Four strictly correlated electrons in a dome-shaped cloud with a dome-shaped core

In continuous three-dimensional space, four electrons have a density ρ that is the sum of a part ∝ (1 − r²/4)^(3/2) for r < 2, holding 3, and a part ∝ (1 − r²/16)² for r < 4, holding 1. Pairs at distance d repel with w = 1/d. V is the least mean repulsion of any plan, a joint distribution of the 4 positions with density ρ.

Bounds on V are rounded outwards (lower ones down, upper ones up), and percentages come from the printed numbers.

A first bound uses only ∫r²ρ = 3·1.5 + 1·(16/3) = 59/6. As Σ_{i<j} d² = 4Σ|r_i|² − |Σr_i|², the mean d² of the 6 pairs is at most (2/3)·(59/6) ≈ 6.56, and since w is falling and convex in d², V is at least 6 times w at that d²: V ≥ 2.34.

Upper bounds. The mean number N(r) within r is 1, 2, … at r = 0.976, 1.32, 1.68. Cut ρ into 1600 thin shells of equal weight, deal them into 400 equally likely configurations, optimize each one's angles and rotate it at random. Placing electrons at N(r) = t, 1 + t, 2 + t, … for 0 < t < 1 gives V ≤ 2.73329, the zigzag t, 2 − t, 2 + t, 4 − t gives 2.69170, and annealing the deal gives 2.68816 (2 s).

Lower bounds. Suppose w ≥ g = u(r) + u(r′) + Σ_{l≤L} K_l(r, r′) P_l(cos θ) at all radii and mutual angles θ, where each kernel K_l is positive semidefinite. Summed over all pairs and self-pairs, its term is a sum of squared multipole moments, which average at least those of ρ (zero for l > 0). So V ≥ 3∫ρu + ½∬ρρK₀ − ½Σ∫ρK_l(r, r). A semidefinite program finds g in 16 radial splines, and interval arithmetic checks it everywhere, lowering it slightly where needed. Gaps to the best plan are relative to its repulsion:
L | unknowns | V ≥ | gap | time | g at r = r′ = 1.3
0 | 136 | 2.27080 | 16% | 4 s | 0.385
1 | 272 | 2.68762 | 0.020% | 6 s | 0.530 + 0.176 cos θ
2 | 408 | no gain | 0.020% | 7 s | 0.530 + 0.177 cos θ
3 | 544 | no gain | 0.020% | 8 s | 0.530 + 0.176 cos θ
Terms of g under 0.0005 in size are left out.

So 2.68762 ≤ V ≤ 2.68816. What follows is uncertified.

The bound's derivative approximates the Kantorovich potential v = δV/δρ; a trap −v would balance the repulsion. The last three columns are averages over the best plan, for an electron at r and for the count within r:
r | N(r) | ρ | v − v(2.9) | r² × outward force | distance to nearest neighbour | count's variance
0.54 | 0.20 | 0.29 | 1.10 | 0.14 | 1.8 | 0.16
0.8 | 0.59 | 0.25 | 0.955 | 0.37 | 1.8 | 0.24
0.98 | 1.01 | 0.22 | 0.850 | 0.57 | 1.7 | 0.05
1.1 | 1.34 | 0.19 | 0.779 | 0.71 | 1.7 | 0.42
1.3 | 1.95 | 0.15 | 0.663 | 0.96 | 1.7 | 0.99
1.4 | 2.26 | 0.12 | 0.607 | 1.09 | 1.8 | 0.90
1.5 | 2.55 | 0.10 | 0.552 | 1.21 | 1.9 | 0.77
1.7 | 3.05 | 0.055 | 0.449 | 1.43 | 1.8 | 0.38
2 | 3.40 | 0.0092 | 0.310 | 1.72 | 2.2 | 0.24
2.9 | 3.81 | 0.0037 | 0 | 2.30 | 3.1 | 0.15

How closely the rounded series for g follow w at r = r′ = 1.3:
θ | w | L = 1
15° | 2.947 | 0.700
30° | 1.486 | 0.682
45° | 1.005 | 0.654
60° | 0.769 | 0.618
75° | 0.632 | 0.576
90° | 0.544 | 0.530
105° | 0.485 | 0.484
120° | 0.444 | 0.442
150° | 0.398 | 0.378
180° | 0.385 | 0.354

Each program's dual is a relaxed pair distribution. In any plan 4 + 2⟨Σ_{i<j} P_l(cos θ)⟩ is a mean square, but these distributions need to keep it nonnegative only for l ≤ L:
l | L = 1 | plan
1 | 0.2 | 0.2
2 | 0.2 | 0.2
3 | 8 | 8
4 | 4 | 4
5 | 1.1 | 1.0
6 | 6 | 6

Some of the plan's configurations, as radii and angles from the outermost, with their repulsion before rounding:
1.9 at 0°, 1.6 at 113°, 1.6 at 113°, 0.43 at 98°: repulsion 2.69
2.2 at 0°, 1.4 at 109°, 1.4 at 109°, 0.63 at 93°: repulsion 2.72
2.4 at 0°, 1.3 at 107°, 1.2 at 106°, 0.75 at 93°: repulsion 2.70
2.6 at 0°, 1.2 at 104°, 1.1 at 103°, 0.85 at 94°: repulsion 2.67
3.3 at 0°, 1.1 at 101°, 1.0 at 98°, 0.94 at 93°: repulsion 2.55